Moments of a positive wave function for a quartic-plus-sextic potential in two dimensions

(a) A particle in two dimensions has H = −∇² + V with V = r⁶ + r⁴ (ħ²/2m = 1). E₀ is its lowest energy. Enclose E₀ by the method of Handy and Bessis, with no trial state.
(b) E₀ is its lowest energy with angular momentum ℓ = 2. The rest is as in (a).
(c) E₀ is its lowest energy with angular momentum ℓ = 3. The rest is as in (a).

Bounds are rounded outwards (lower ones down, upper ones up). Gaps and percentages come from the rounded numbers as printed.

(a) The ground state has no node, so work among radial states. Here ∇²ψ = ψ″ + ψ′/r, with weight r.

The lowest eigenfunction ψ is positive, so μₙ = (r²ⁿ e^(−r⁴/4 − r²/4), ψ) are moments of a positive measure; set μ₀ = 1. Moving H onto the test function gives Eμₙ = (H(r²ⁿ e^(−r⁴/4 − r²/4)), ψ), which fixes each next moment.

Eμ₀ = μ₀ + 15μ₁/4 gives μ₁ = (4E − 4)/15. Now μ₁ ≥ 0, that is E ≥ 1.

Eμ₁ = −4μ₀ + 3μ₁ + 31μ₂/4 gives μ₂ = (16E² − 64E + 288)/465. By Cauchy–Schwarz, μ₀μ₂ − μ₁² ≥ 0, that is −16E² + 2E + 239 ≥ 0. Its real zeros are near −3.80 and 3.9279. It is negative for E ≥ 3.93, so E₀ < 3.93.

Eμ₂ = −16μ₁ + 5μ₂ + 47μ₃/4 gives μ₃ = (64E³ − 576E² + 10368E − 13696)/21855. By Cauchy–Schwarz, μ₁μ₃ − μ₂² ≥ 0, that is −16E⁴ + 66E³ + 2857E² − 4888E − 8594 ≥ 0. Its real zeros are near −12.2, −1.09, 2.7475 and 14.7. It is negative on [1, 2.74], so E₀ > 2.74.

Eμ₃ = −36μ₂ + 7μ₃ + 63μ₄/4 gives μ₄ = (256E⁴ − 4096E³ + 165888E² − 778240E + 2332672)/1376865. By Cauchy–Schwarz, μ₂μ₄ − μ₃² ≥ 0, that is −16E⁶ + 194E⁵ + 8795E⁴ − 67568E³ − 348056E² + 83272E + 4823604 ≥ 0. Its real zeros are near −21.1, 3.2929, 10.6 and 25.8. It is negative on [3.3, 3.93], so E₀ < 3.3.

So 2.74 ≤ E₀ ≤ 3.30, a gap of 18% of the zero-point energy. Numerically (uncertified) E₀ ≈ 3.058. On the same scale the lower bounds 1.00 and 2.74 miss it by 67% and 10%, and the upper bounds 3.93 and 3.30 by 29% and 7.9%.

(b) Writing ψ = r²e^(2iθ)f(r) makes f a radial function in 6 dimensions, with ∇²f = f″ + 5f′/r and weight r⁵.

The lowest eigenfunction f is positive, so μₙ = (r²ⁿ e^(−r⁴/4 − r²/4), f) are moments of a positive measure; set μ₀ = 1. Moving H onto the test function gives Eμₙ = (H(r²ⁿ e^(−r⁴/4 − r²/4)), f), which fixes each next moment.

Eμ₀ = 3μ₀ + 31μ₁/4 gives μ₁ = (4E − 12)/31. Now μ₁ ≥ 0, that is E ≥ 3.

Eμ₁ = −12μ₀ + 5μ₁ + 47μ₂/4 gives μ₂ = (16E² − 128E + 1728)/1457. By Cauchy–Schwarz, μ₀μ₂ − μ₁² ≥ 0, that is −16E² + 34E + 2925 ≥ 0. Its real zeros are near −12.5 and 14.625. It is negative for E ≥ 14.7, so E₀ < 14.7.

Eμ₂ = −32μ₁ + 7μ₂ + 63μ₃/4 gives μ₃ = (64E³ − 960E² + 34560E − 120576)/91791. By Cauchy–Schwarz, μ₁μ₃ − μ₂² ≥ 0, that is −16E⁴ + 162E³ + 9855E² − 55824E − 469188 ≥ 0. Its real zeros are near −22.1, −4.80, 10.313 and 26.7. It is negative on [3, 10.3], so E₀ > 10.3.

So 10.3 ≤ E₀ ≤ 14.7, a gap of 36% of the height above the bottom of the well. Numerically (uncertified) E₀ ≈ 12.29. On the same scale the lower bounds 3.0 and 10.3 miss it by 76% and 16%, and the upper by 20%.

(c) Writing ψ = r³e^(3iθ)f(r) makes f a radial function in 8 dimensions, with ∇²f = f″ + 7f′/r and weight r⁷.

Eμ₀ = 4μ₀ + 39μ₁/4 gives μ₁ = (4E − 16)/39. Now μ₁ ≥ 0, that is E ≥ 4.

Eμ₁ = −16μ₀ + 6μ₁ + 55μ₂/4 gives μ₂ = (16E² − 160E + 2880)/2145. By Cauchy–Schwarz, μ₀μ₂ − μ₁² ≥ 0, that is −8E² + 25E + 3070 ≥ 0. Its real zeros are near −18.1 and 21.214. It is negative for E ≥ 21.3, so E₀ < 21.3.

Eμ₂ = −40μ₁ + 8μ₂ + 71μ₃/4 gives μ₃ = (64E³ − 1152E² + 51840E − 232960)/152295. By Cauchy–Schwarz, μ₁μ₃ − μ₂² ≥ 0, that is −8E⁴ + 105E³ + 7925E² − 61400E − 749800 ≥ 0. Its real zeros are near −27.9, −6.91, 14.554 and 33.4. It is negative on [4, 14.5], so E₀ > 14.5.

So 14.5 ≤ E₀ ≤ 21.3, a gap of 38% of the height above the bottom of the well. Numerically (uncertified) E₀ ≈ 18.05. On the same scale the lower bounds 4.0 and 14.5 miss it by 78% and 20%, and the upper by 18%.